A one-dimensional cluster ABCD with contact forces

The real line holds one particle A of mass 2, one particle B of mass 4, one particle C of mass 2 and one particle D of mass 1. H = Σpᵢ²/2mᵢ + Σgᵢⱼδ(xᵢ − xⱼ) over six pairs (ħ = 1), where g(AB) = 1, g(AC) = −2, g(AD) = −2, g(BC) = −2, g(BD) = −2 and g(CD) = −1. Is ABCD stable, and where is the bottom E of its spectrum?

Decimal bounds, including those on the margin of stability, are rounded outwards (lower ones down, upper ones up). Percentages come from the printed bounds.

A pair of reduced mass μ has the cusp exp(−κ|x|), with κ = −μg: κ(AB) = −1 × 4/3 = −4/3, κ(AC) = 2 × 1 = 2, κ(AD) = 2 × 2/3 = 4/3, κ(BC) = 2 × 4/3 = 8/3, κ(BD) = 2 × 4/5 = 8/5 and κ(CD) = 1 × 2/3 = 2/3. So AC is bound at −½ × 2 × 2 = −2, AD is bound at −½ × 4/3 × 2 = −4/3, BC is bound at −½ × 8/3 × 2 = −8/3, BD is bound at −½ × 8/5 × 2 = −8/5 and CD is bound at −½ × 2/3 × 1 = −1/3.

Hall–Post: the internal kinetic energy is the sum of the pairs' relative ones with weights (mᵢ + mⱼ)/9, and each weight divides that pair's energy. Dropping the AB repulsion leaves E ≥ −2/(4/9) − (4/3)/(1/3) − (8/3)/(2/3) − (8/5)/(5/9) − (1/3)/(1/3) = −819/50 = −16.3800.

Barta: E is at least the least Hψ/ψ of any positive ψ. The product ψ of the six cusps cancels every δ, and decays in each gap at the rate a = Σκ of the pairs spanning it. With vᵢ = −∂ᵢ ln ψ/mᵢ, the twelve orderings up to reflection have
ordering | a | v | Hψ/ψ = −Σ½mv² | probability, rounded to sum to 1
ABCD | 2, 38/5, 18/5 | −1, −7/5, 2, 18/5 | −77/5 | 0.0573
ABDC | 2, 38/5, 16/3 | −1, −7/5, 34/15, 8/3 | −73/5 | 0.0386
ACBD | 2, 10/3, 18/5 | −1, −2/3, −1/15, 18/5 | −119/15 | 0.1305
ACDB | 2, 10/3, 44/15 | −1, −2/3, 2/5, 11/15 | −13/5 | 0.1602
ADBC | 2, 44/15, 16/3 | −1, −14/15, −3/5, 8/3 | −139/15 | 0.1001
ADCB | 2, 44/15, 44/15 | −1, −14/15, 0, 11/15 | −113/45 | 0.1821
BACD | 44/15, 38/5, 18/5 | −11/15, −7/3, 2, 18/5 | −17 | 0.0390
BADC | 44/15, 38/5, 16/3 | −11/15, −7/3, 34/15, 8/3 | −81/5 | 0.0264
BCAD | 44/15, 44/15, 18/5 | −11/15, 0, −1/3, 18/5 | −23/3 | 0.1011
BDAC | 44/15, 10/3, 16/3 | −11/15, −2/5, −1, 8/3 | −139/15 | 0.0601
CABD | 16/3, 10/3, 18/5 | −8/3, 1, −1/15, 18/5 | −73/5 | 0.0490
CBAD | 16/3, 44/15, 18/5 | −8/3, 3/5, −1/3, 18/5 | −649/45 | 0.0556
The least value, in BACD, proves E ≥ −17. The probabilities go as 1/Πa, and averaging with their unrounded values gives E ≤ −8.2226.

The v need not be a gradient. Squaring ∂ᵢ + mᵢvᵢ proves E ≥ −max Σ½mv² whenever the separation speeds of two neighbours, before and after their exchange, add up to at least −2g: −2 for AB, 4 for AC, 4 for AD, 4 for BC, 4 for BD and 2 for CD. The optimum rounds to this, with v reversed and negated in mirror images.
ordering | v | Σ½mv²
ABCD | −0.68, −1.16, 1.53, 2.96 | 9.8753
ABDC | −0.73, −1.19, 1.69, 2.26 | 9.90075
ACBD | −1.78, −0.83, 0.48, 3.32 | 9.8293
ACDB | −2.27, −0.75, 0.28, 1.44 | 9.9018
ADBC | −1.81, −1.14, −0.02, 2.43 | 9.8316
ADCB | −2.26, −1.07, −0.1, 1.45 | 9.89505
BACD | −0.41, −1.93, 1.37, 2.8 | 9.858
BADC | −0.44, −1.98, 1.52, 2.09 | 9.8309
BCAD | −1.25, 0.02, 0.72, 3.53 | 9.87425
BDAC | −1.25, −0.4, 0.1, 2.58 | 9.8714
CABD | −2.12, 0.93, −0.15, 3 | 9.9043
CBAD | −2.19, 0.54, −0.38, 2.95 | 9.87495
In ACBD, for instance, AC has 0.95 + 3.05 = 4 with CABD, CB has 1.31 + 2.69 = 4 with ABCD and BD has 2.84 + 1.16 = 4 with ACDB. Hence E ≥ −9.9043.

For an upper bound, let the rate in a gap depend freely on the two groups that it separates: a = 3.1 for A–BCD, 4.1 for B–ACD, 4.9 for C–ABD, 3.3 for D–ABC, 7 for AB–CD, 4.4 for AC–BD and 4 for AD–BC.
ordering | probability, rounded to sum to 1 | v | Σ½mv² | contacts Σga
ABCD | 0.0791 | −1.55, −0.975, 1.85, 3.3 | 13.17 | 3.1 − 14 − 3.3 = −14.2
ABDC | 0.0533 | −1.55, −0.975, 2.1, 2.45 | 12.51 | 3.1 − 14 − 4.9 = −15.8
ACBD | 0.1258 | −1.55, −0.65, 0.275, 3.3 | 8.421 | −6.2 − 8.8 − 6.6 = −21.6
ACDB | 0.1013 | −1.55, −0.65, 0.3, 1.025 | 4.971 | −6.2 − 4.4 − 8.2 = −18.8
ADBC | 0.0932 | −1.55, −0.9, −0.225, 2.45 | 8.911 | −6.2 − 8 − 9.8 = −24
ADCB | 0.1114 | −1.55, −0.9, −0.05, 1.025 | 4.911 | −6.2 − 4 − 8.2 = −18.4
BACD | 0.0598 | −1.025, −1.45, 1.85, 3.3 | 13.07 | 4.1 − 14 − 3.3 = −13.2
BADC | 0.0403 | −1.025, −1.45, 2.1, 2.45 | 12.41 | 4.1 − 14 − 4.9 = −14.8
BCAD | 0.1046 | −1.025, 0.05, 0.35, 3.3 | 7.671 | −8.2 − 8 − 6.6 = −22.8
BDAC | 0.0641 | −1.025, −0.3, −0.25, 2.45 | 8.211 | −8.2 − 8.8 − 9.8 = −26.8
CABD | 0.0796 | −2.45, 0.25, 0.275, 3.3 | 11.66 | −9.8 + 4.4 − 6.6 = −12
CBAD | 0.0875 | −2.45, 0.225, 0.35, 3.3 | 11.67 | −9.8 + 4 − 6.6 = −12.4
The unrounded entries give E ≤ −9.1930, and sums of 3, 8 and 24 such functions give −9.3366, −9.3878 and −9.4060 (0.69 s).

Against E ≤ −9.4060, relative gaps are 74% for Hall–Post, 81% for Barta and 4.9% for the unrounded v, whose bound is −9.8697 (50 ms). Dropping the AB repulsion lowers that to −11.246. Uncertified, the optimum's multipliers (and the trial state) give probability 0.116 (0.128) to ACBD, 0.092 (0.103) to BCAD and 0.086 (0.097) to ADBC, the trial state's three likeliest orderings, while ⟨δ⟩ is 0.93 (1.37) for AB, 2.35 (2.27) for AC, 1.91 (1.85) for AD, 2.97 (2.95) for BC, 2.17 (2.14) for BD and 1.87 (1.83) for CD.

The same bound on the fragments gives thresholds of at least −5.6105 for A + BCD, at least −4.5756 for B + ACD, at least −4.3933 for D + ABC, −4 for AD + BC, −18/5 for AC + BD, at least −3.1358 for C + ABD and −1/3 for AB + CD. So ABCD is stable, by at least 3.7955, or about 40% of |E|.